Completing the square for HeH₅⁶⁺ as a centred trigonal bipyramid

Nucleus 1 (charge 2) is at (0,0,0); nuclei 2–4 (charge 1) are at height z = 0, 1.5 from the z axis, at azimuths 0°, 120° and 240°; nucleus 5 (charge 1) is at (0,0,1.2); nucleus 6 (charge 1) is at (0,0,−1.2). They are held fixed. An electron in ℝ³, at distances r₁, …, r₆ from them, has H = −½Δ − 2/r₁ − 1/r₂ − … − 1/r₆ in atomic units. We bound its ground energy E from below by an inequality that holds point by point.

Bounds are rounded outwards (lower ones down, upper ones up). Gaps, and the percentages of them closed, come from the printed numbers.

For any real vector field F, ‖∇ψ + Fψ‖² ≥ 0 shows that E is at least the infimum of W = V + ½div F − ½|F|², V being H's potential. With unit vectors uᵢ pointing away from the nuclei, div uᵢ = 2/rᵢ. So F = 2u₁ + u₂ + u₃ + u₄ + u₅ + u₆ cancels V exactly, but reaches |F| = 7 far away and proves only E ≥ −24.5.

The point group D₃h makes the sites within {2–4} and {5,6} equivalent. The distances are
site | to 1 | to 2 | to 3 | to 4 | to 5 | to 6
1 | 0 | 1.5 | 1.5 | 1.5 | 1.2 | 1.2
2 | 1.5 | 0 | 2.60 | 2.60 | 1.92 | 1.92
5 | 1.2 | 1.92 | 1.92 | 1.92 | 0 | 2.4

Keep those cusps but let F = Σ fᵢuᵢ weaken with tᵢ = rᵢ/(rᵢ + 1.5). Then V + ½div F = Σ [(fᵢ − Zᵢ)/rᵢ + ½uᵢ·∇fᵢ], Zᵢ being the charges. Tuning the coefficients, and then searching among round ones nearby, gives
f₁ = 2 − 2.5t₁ + 1.5t₁² + 2.5t₁(t₂+t₃+t₄) + 3t₁(t₅+t₆),
f₂ = 1 − 1.5t₂ − 3t₂² − 0.5t₂(t₃+t₄) + t₂(t₅+t₆),
f₅ = 1 − 3.5t₅ − 4t₅² + 2t₅t₁ + t₅(t₂+t₃+t₄) − 0.5t₅t₆,
and the others by symmetry. Far away every t is 1, so Σ fᵢ = 14.5 + 3×(−2.5) + 2×(−2) = 3 and W = −4.5. At some nearer points, in floating point, with W from the two rounded columns before it:
point | all tᵢ | all fᵢ | V + ½div F | ½F² | W
midway 1–5 | 0.29 0.52 0.52 0.52 0.29 0.55 | 3.23 −0.42 −0.42 −0.42 0.20 −1.02 | −4.182 | 1.187 | −5.369
midway 1–2 | 0.33 0.33 0.57 0.57 0.49 0.49 | 3.53 0.30 −0.53 −0.53 −0.72 −0.72 | −3.769 | 1.383 | −5.152
midway 2–5 | 0.39 0.39 0.58 0.58 0.39 0.57 | 3.89 0.10 −0.61 −0.61 −0.18 −1.05 | −3.602 | 1.997 | −5.599
midway 2–3 | 0.33 0.46 0.46 0.60 0.49 0.49 | 3.58 −0.14 −0.14 −0.68 −0.69 −0.69 | −3.516 | 2.346 | −5.862
1.5 beyond 2, seen from the centroid | 0.67 0.50 0.73 0.73 0.68 0.68 | 6.98 −0.18 −1.12 −1.12 −1.25 −1.25 | −1.633 | 2.809 | −4.442
At a nucleus W stays finite, but can depend on the direction of approach: −5.77 at 1, −4.73 ± 1.02 at 2 and −4.99 ± 0.68 at 5. The lowest value that a search finds is −5.897, at the distances 0.56, 2.0, 1.3, 1.3, 1.1, 1.5 from the nuclei. Points prove nothing between them, so interval arithmetic covers space, up to symmetry, with about 70000 boxes, and proves W ≥ −5.9 in all of them and beyond. Hence E ≥ −5.9.

W is concave in the coefficients, so tuning them is a convex problem. The proved floors below come from unrounded coefficients, tuned with a penalty on their size and a margin far away to spare boxes; the last column is the optimum without those, on sample points and uncertified. If ten million boxes give no proof, the penalty is raised, and the table counts only the last try. Gaps are measured from the top of −5.6417 ≤ E ≤ −5.6361, which 19 Sturmian shells give in 2.0 s.
terms in fᵢ | coefficients | E ≥ | gap/(−E) | boxes | time | optimum
tᵢ | 3 | −7.17 | 27% | 2000 | 0.6 s | −7.13
up to tᵢ² | 6 | −6.46 | 15% | 70000 | 0.6 s | −6.43
up to tᵢ⁴ | 12 | −5.97 | 5.9% | 800000 | 1.4 s | −5.92
up to tᵢ², tᵢtⱼ | 14 | −5.88 | 4.3% | 70000 | 0.9 s | −5.68
up to tᵢ³, tᵢtⱼ | 17 | −5.82 | 3.3% | 500000 | 2.8 s | −5.67
up to tᵢ⁴, tᵢtⱼ, tᵢ²tⱼ, tᵢtⱼ² | 36 | −5.653 | 0.30% | 8000000 | 33 s | −5.642

From the optimum −6.43, two more powers of tᵢ close 64% of the gap, and the products tᵢtⱼ instead close 94%. Leaving out one product and its symmetric partners lowers the optimum −5.68 to −5.73 for t₁t₂ (1.5 apart), −5.72 for t₁t₅ (1.2 apart) and −5.71 for t₂t₅ (1.92 apart), but widens the fourth row's optimal gap by under a fifth for t₂t₃ (2.60 apart) or t₅t₆ (2.4 apart).